A Delsarte–Yudin test of the axes through an eigenspace embedding of the triangular graph T(8) as a ground state of 1/r³ on ℝP¹⁹

N = 28 undirected axes in ℝ²⁰ act as classical particles. Two at an angle θ have the distance r = sin θ. The energy E sums 1/r³ over all 378 pairs, and E₀ is its minimum. The candidate is the axes through the vertices of the triangular graph T(8), which is distance-regular with intersection array {12, 5; 1, 4}, projected on the eigenspace −2 of its adjacency matrix and normalized.

Bounds are rounded outwards (lower ones down, upper ones up). Unlike other decimals, differences from a bound (also as percentages) use its printed value.

A vertex has 12, 15 others at graph distances 1, 2. The eigenvalue equation for the inner products t_i at distance i reads 12t₁ = −2, 1 + 6t₁ + 5t₂ = −2t₁, so they are −1/6, 1/15. Their squares sum to 7/5 over all vertices, which confirms the dimension 28/(7/5) = 20. For axes these inner products are squared.

With t = cos²θ, a pair has f(t) = 1/(1 − t)^(3/2). The zonal polynomials of ℝP¹⁹ are P₁ = (20t − 1)/19, P₂ = (176t² − 44t + 1)/133, P₃ = (5824t³ − 3120t² + 360t − 5)/3059, … Decimals are calculated from unrounded values, and then rounded.
t | partners n | f | P₁ | P₂ | P₃
1/225 | 15 | 1.0067039 | −41/855 | 5843/961875 | −0.0011315
1/36 | 12 | 1.04316182 | −4/171 | −1/1539 | 283/318573
So E/N = ½ Σ n f = 13.8092502. The candidate's structure factors S_k = 1 + Σ n P_k are S₁ = 0, S₂ = 23156/21375, S₃ = 0.99369, so it's a 1-design. Any configuration's S_k are sums of squares, and for h = Σ c_k P_k,
2E/N = 28c₀ − h(1) + Σ n (f − h) + Σ_(k≥1) c_k S_k.
A bound needs h ≤ f and c₁, c₂, … ≥ 0.

Interpolating f at its own 1/225, 1/225, 1/36, 1/36 gives Newton coefficients 1.0067039, 1.51679717, 1.95794522, 2.3541924, and h = 1.09110611 + 2.03081566 P₁ + 2.3673995 P₂ + 1.23651692 P₃. It proves E₀/N ≥ 11.912, and misses the candidate by (c₂S₂ + c₃S₃)/2 ≈ 1.90.

With S₁ = 0 the 27 partners have the mean t = 2/135, so Jensen's inequality suggests a tangent nearby. At t = 1/68, f = 1.02247139 and f′ = 1.55659824, so the tangent is h = 1.07741015 + 1.47876832 P₁. The slack f − h = (t − 1/68)² f⁽²⁾(ξ)/2 is nonnegative, like every derivative of f. Hence E₀/N ≥ (28c₀ − h(1))/2 ≈ (28 × 1.07741015 − 2.5561785)/2, and
13.80565 ≤ E₀/N ≤ 13.80926.

These bounds differ by 0.00361, which is 0.38% of the 0.938 saved over random positions. Of the slack, 42.8% comes from t = 1/225 and 57.2% from t = 1/36. The candidate is not a ground state: numerical descent reaches a verified E/N ≤ 13.80658, which is below the candidate's E/N by 0.00267, or 74% of the gap. So 13.80565 ≤ E₀/N ≤ 13.80658.